Is there a gap in a qubit chain with the moves 1001 ↔ 1100 and 1011 ↔ 1101?

Each site of an infinite chain has the states |0⟩, |1⟩, and H = Σhᵢ, where hᵢ acts on 4 consecutive sites as P₁ + P₂ + P₃, with orthogonal projectors on
P₁: 3|1001⟩ − |1100⟩
P₂: |1011⟩ − 2|1101⟩
P₃: the span of |0100⟩, |1110⟩
Bound Δ, the infimum of the positive spectrum over all finite defects and domain walls between zero-energy states.

All bounds are rounded outwards (lower ones down, upper ones up). The percentage width comes from the printed bounds, as does the percentage after “at least”, which is rounded down.

The moves conserve the count N(1). Up to period 3, the repeating patterns on which no term acts are 0, 1 and 01.

Upper bounds. H maps a finite defect in such patterns only to other shapes and positions of it, and any positive level among these is at least Δ (z is the Bloch phase per step, tried at ±1). A search of hundreds of defects for low levels gave these examples:
- …0101 1010… only hops, in steps of 2. On it 5H = 5 − 2z − 2z⁻¹. At z = 1 this is 1/5.
- …000 11 000… and …000 1001 000… form a closed class, which stays in place. On it 10H = [[1,−3], [−3,29]]. Here the lowest level is (15 − √205)/10 ≤ 0.06822.
- …000 10 0101… and …000 1100 0101… form a closed class, which stays in place. On it 10H = [[19,−3], [−3,1]]. Here the lowest level is (10 − 3√10)/10 ≤ 0.05132.
- …000 10 111… reaches more than 1000 shapes. Keeping 3, 10, 40, 200, 1000 of them, always adding the narrowest neighbour (widths up to 4, 11, 41, 201, 1001), and minimizing ⟨H²⟩/⟨H⟩, which ignores zero modes, gives Δ ≤ 0.0690, 0.0211146, 0.0211146, 0.0211146, 0.0211146.

On 5 sites, h₁+h₂ splits the strings on which it acts into connected classes:
00100 (and 4 more with this spectrum): 1
01001 01100: [[19,−3], [−3,1]]/10, characteristic polynomial 10x² − 20x + 1, eigenvalues (10 − 3√10)/10, (10 + 3√10)/10
01011 01101 (and 2 more with this spectrum): [[1,−2], [−2,4]]/5, eigenvalues 0, 1
10011 11001 11100: [[9,−3,0], [−3,10,−3], [0,−3,11]]/10, characteristic polynomial (x − 1)(100x² − 200x + 81), eigenvalues (10 − √19)/10, 1, (10 + √19)/10
10111 11011 11101: [[1,−2,0], [−2,5,−2], [0,−2,9]]/5, characteristic polynomial (x − 1)(25x² − 50x + 1), eigenvalues (5 − 2√6)/5, 1, (5 + 2√6)/5

On 7 sites, h₁+h₂+h₃+h₄ has these lowest classes:
0010111 0011011 0011101: [[1,−2,0], [−2,5,−2], [0,−2,9]]/5, characteristic polynomial (x − 1)(25x² − 50x + 1), eigenvalues (5 − 2√6)/5, 1, (5 + 2√6)/5
0101111 0110111 0111011 0111101: [[1,−2,0,0], [−2,5,−2,0], [0,−2,10,−2], [0,0,−2,9]]/5, characteristic polynomial (x − 1)(25x³ − 100x² + 97x − 2), eigenvalues 0.0211, 1, 1.59, 2.39
1001011 1001101 1100011 1100101 1110001: [[11,−4,−3,0,0], [−4,17,0,−3,0], [−3,0,1,0,0], [0,−3,0,10,−3], [0,0,0,−3,11]]/10, characteristic polynomial (x − 1)(5000x⁴ − 20000x³ + 24550x² − 9100x + 81), eigenvalues 0.00912, 0.671, 1, 1.33, …
1010111 1011011 1011101 1101011 1101101 1110101: [[1,−2,0,0,0,0], [−2,6,−2,−2,0,0], [0,−2,10,0,−2,0], [0,−2,0,5,−2,0], [0,0,−2,−2,9,−2], [0,0,0,0,−2,9]]/5, characteristic polynomial 625x⁶ − 5000x⁵ + 15350x⁴ − 22500x³ + 15649x² − 4140x + 80, eigenvalues 0.0209, 0.601, 1.37, 1.45, …
1011111 1101111 1110111 1111011 1111101: [[1,−2,0,0,0], [−2,5,−2,0,0], [0,−2,10,−2,0], [0,0,−2,10,−2], [0,0,0,−2,9]]/5, characteristic polynomial (x − 1)(625x⁴ − 3750x³ + 7325x² − 4700x + 96), eigenvalues 0.0211, 1, 1.43, 1.99, …

Lower bounds. Let εₘ be the least nonzero level of m consecutive terms with open ends. Terms more than 3 apart commute, so their products are ≥ 0, and ‖h‖ ≤ 1. Squaring the block and adding its translates, as Knabe did, then gives Δ ≥ (mεₘ − 3²)/(m − 3), which no length below makes positive. More flexibly, a semidefinite program makes Σᵢⱼhᵢhⱼ/(m − |i − j|) − γΣhᵢ/m + Y⊗1 − 1⊗Y ≥ 0 on the block, where Y acts on the excited states of m − 1 terms, within each class of strings that they connect. Over all translates Y cancels and only distant products are missing, so H² ≥ γH and Δ ≥ γ.
m | largest matrix | εₘ ≥ | in the class of | unknowns in Y | γ | seconds
4 | 6 | 0.00912 | 1001011 | 74 | fails (≈ −0.30) | 0.09
5 | 10 | 0.00912 | 10010110 | 220 | fails (≈ −0.11) | 0.1
6 | 15 | 0.00188 | 100101011 | 624 | 0.0137 | 1
7 | 21 | 0.00188 | 1001010110 | 1754 | 0.02095 | 4
8 | 35 | 0.000447 | 10010101011 | 5006 | 0.0211145 | 22
9 | 56 | 0.000447 | 100101010110 | – | not run | 0.5

What mattered at m = 7. Each version of that inequality is limited by a worst block state (uncertified), whose products at distance 0, 1, … add up to about the best γ, in units of its energy. With Y = 0 it has 48, 2, ≈0, 49, ≈0, 1, ≈0% of its energy on successive terms, whereas Y forces equal shares.
version | % of its energy in the leading parts of h | products by distance | γ
Y = 0 | P₂: 50, P₁: 50, the rest: <1 | 1.000, −0.074, −0.080, −1.532, ≈0, 0.047, ≈0 | none
no products beyond distance 3 | P₁: 78, P₃: 22 | 1.000, −0.334, −0.518, −0.242 | none
full | P₂: 63, P₃: 37 | 1.0000, −1.0092, −0.0069, 0.0329, 0.0031, 0.0010, 0.0001 | 0.02095

So 0.0211145 ≤ Δ ≤ 0.0211146, a width of under 0.001% of the upper bound. The level ε₉ ≤ 0.000448, with 45, 5, ≈0, 47, ≈0, 3, ≈0, <1, ≈0% of its energy on successive terms, lies at least 97% below Δ: the ends put it inside the bulk gap.